A one-dimensional cluster ABCD with contact forces

The real line holds one particle A of mass 1, one particle B of mass 2, one particle C of mass 1 and one particle D of mass 1. H = Σpᵢ²/2mᵢ + Σgᵢⱼδ(xᵢ − xⱼ) over six pairs (ħ = 1), where g(AB) = −4, g(AC) = −2, g(AD) = −1, g(BC) = −2, g(BD) = −4 and g(CD) = 0. Is ABCD stable, and where is the bottom E of its spectrum?

Decimal bounds, including those on the margin of stability, are rounded outwards (lower ones down, upper ones up). Percentages come from the printed bounds.

A pair of reduced mass μ has the cusp exp(−κ|x|), with κ = −μg: κ(AB) = 4 × 2/3 = 8/3, κ(AC) = 2 × 1/2 = 1, κ(AD) = 1 × 1/2 = 1/2, κ(BC) = 2 × 2/3 = 4/3, κ(BD) = 4 × 2/3 = 8/3 and κ(CD) = 0 × 1/2 = 0. So AB is bound at −½ × 8/3 × 4 = −16/3, AC is bound at −½ × 1 × 2 = −1, AD is bound at −½ × 1/2 × 1 = −1/4, BC is bound at −½ × 4/3 × 2 = −4/3 and BD is bound at −½ × 8/3 × 4 = −16/3.

Hall–Post: the internal kinetic energy is the sum of the pairs' relative ones with weights (mᵢ + mⱼ)/5, and each weight divides that pair's energy. That gives E ≥ −(16/3)/(3/5) − 1/(2/5) − (1/4)/(2/5) − (4/3)/(3/5) − (16/3)/(3/5) = −185/8 = −23.1250.

Barta: E is at least the least Hψ/ψ of any positive ψ. The product ψ of the six cusps cancels every δ, and decays in each gap at the rate a = Σκ of the pairs spanning it. With vᵢ = −∂ᵢ ln ψ/mᵢ, the twelve orderings up to reflection have
ordering | a | v | Hψ/ψ = −Σ½mv² | probability, rounded to sum to 1
ABCD | 25/6, 11/2, 19/6 | −25/6, −2/3, 7/3, 19/6 | −607/36 | 0.0798
ABDC | 25/6, 11/2, 7/3 | −25/6, −2/3, 19/6, 7/3 | −607/36 | 0.1082
ACBD | 25/6, 9/2, 19/6 | −25/6, −1/3, 2/3, 19/6 | −511/36 | 0.0975
ACDB | 25/6, 9/2, 20/3 | −25/6, −1/3, −13/6, 10/3 | −799/36 | 0.0463
ADBC | 25/6, 19/3, 7/3 | −25/6, −13/6, 2, 7/3 | −71/4 | 0.0940
ADCB | 25/6, 19/3, 20/3 | −25/6, −13/6, −1/3, 10/3 | −799/36 | 0.0329
BACD | 20/3, 11/2, 19/6 | −10/3, 7/6, 7/3, 19/6 | −703/36 | 0.0498
BADC | 20/3, 11/2, 7/3 | −10/3, 7/6, 19/6, 7/3 | −703/36 | 0.0677
BCAD | 20/3, 19/3, 19/6 | −10/3, 1/3, 19/6, 19/6 | −763/36 | 0.0433
BDAC | 20/3, 9/2, 7/3 | −10/3, 13/6, 13/6, 7/3 | −667/36 | 0.0827
CABD | 7/3, 9/2, 19/6 | −7/3, −13/6, 2/3, 19/6 | −379/36 | 0.1741
CBAD | 7/3, 19/3, 19/6 | −7/3, −2, 19/6, 19/6 | −67/4 | 0.1237
The least value, in ACDB and ADCB, proves E ≥ −799/36 ≥ −22.1945. The probabilities go as 1/Πa, and averaging with their unrounded values gives E ≤ −16.6296.

The v need not be a gradient. Squaring ∂ᵢ + mᵢvᵢ proves E ≥ −max Σ½mv² whenever the separation speeds of two neighbours, before and after their exchange, add up to at least −2g: 8 for AB, 4 for AC, 2 for AD, 4 for BC, 8 for BD and 0 for CD. The optimum rounds to this, with v reversed and negated in mirror images.
ordering | v | Σ½mv²
ABCD | −4.35, −0.48, 2.23, 3.09 | 16.95215
ABDC | −4.22, −0.61, 3.16, 2.3 | 16.9141
ACBD | −4.24, −0.73, 0.56, 3.83 | 16.9033
ACDB | −3.67, −0.34, −1.82, 2.91 | 16.91655
ADBC | −3.85, −2.39, 1.84, 2.56 | 16.9297
ADCB | −3.64, −1.84, −0.36, 2.92 | 16.9088
BACD | −3.1, 1.03, 2.3, 2.86 | 16.87525
BADC | −3.13, 1.26, 2.78, 2.22 | 16.9191
BCAD | −2.93, 0.06, 2.79, 2.99 | 16.9488
BDAC | −3.15, 1.56, 2.04, 2.71 | 16.89215
CABD | −3.07, −2.58, 0.78, 4.07 | 16.9315
CBAD | −2.77, −1.76, 2.88, 3.42 | 16.92945
In CABD, for instance, CA has 0.49 + 3.51 = 4 with ACBD, AB has 3.36 + 4.64 = 8 with CBAD and BD has 3.29 + 4.71 = 8 with CADB. Hence E ≥ −16.95215.

For an upper bound, let the rate in a gap depend freely on the two groups that it separates: a = 4.1 for A–BCD, 6.4 for B–ACD, 2.6 for C–ABD, 3.5 for D–ABC, 5.5 for AB–CD, 4.8 for AC–BD and 6.3 for AD–BC.
ordering | probability | v | Σ½mv² | contacts Σga
ABCD | 0.0833 | −4.1, −0.7, 2, 3.5 | 17.02 | −16.4 − 11 = −27.4
ABDC | 0.1121 | −4.1, −0.7, 2.9, 2.6 | 16.48 | −16.4 − 22 = −38.4
ACBD | 0.0954 | −4.1, −0.7, 0.65, 3.5 | 15.20 | −8.2 − 9.6 − 14 = −31.8
ACDB | 0.0522 | −4.1, −0.7, −1.6, 3.2 | 20.17 | −8.2 − 25.6 = −33.8
ADBC | 0.0979 | −4.1, −2.2, 1.85, 2.6 | 17.63 | −4.1 − 25.2 − 5.2 = −34.5
ADCB | 0.0398 | −4.1, −2.2, −0.1, 3.2 | 21.07 | −4.1 − 12.8 = −16.9
BACD | 0.0534 | −3.2, 0.9, 2, 3.5 | 18.77 | −25.6 − 11 = −36.6
BADC | 0.0718 | −3.2, 0.9, 2.9, 2.6 | 18.23 | −25.6 − 5.5 = −31.1
BCAD | 0.0466 | −3.2, 0.1, 2.8, 3.5 | 20.29 | −12.8 − 12.6 − 3.5 = −28.9
BDAC | 0.0823 | −3.2, 1.6, 2.2, 2.6 | 17.32 | −25.6 − 4.8 − 5.2 = −35.6
CABD | 0.1505 | −2.6, −2.2, 0.65, 3.5 | 12.35 | −5.2 − 19.2 − 14 = −38.4
CBAD | 0.1147 | −2.6, −1.85, 2.8, 3.5 | 16.85 | −5.2 − 25.2 − 3.5 = −33.9
The unrounded entries give E ≤ −16.7626, and sums of 3, 8 and 24 such functions give −16.7863, −16.8102 and −16.8231 (0.95 s).

Against E ≤ −16.8231, relative gaps are 37% for Hall–Post, 32% for Barta and 0.58% for the unrounded v, whose bound is −16.9199 (30 ms). Uncertified, the optimum's multipliers (and the trial state) give probability 0.125 (0.141) to CABD, 0.112 (0.114) to CBAD and 0.114 (0.114) to ABDC, the trial state's three likeliest orderings, while ⟨δ⟩ is 3.11 (3.09) for AB, 1.82 (1.80) for AC, 1.85 (1.90) for AD, 2.03 (2.03) for BC, 2.96 (2.94) for BD and 1.34 (1.41) for CD.

The same bound on the fragments gives thresholds of at least −12.5429 for C + ABD, at least −9.4819 for D + ABC, at least −6.7949 for A + BCD, −19/3 for AC + BD, −16/3 for AB + CD, −19/12 for AD + BC and at least −1.3102 for B + ACD. So ABCD is stable, by at least 4.2802, or about 25% of |E|.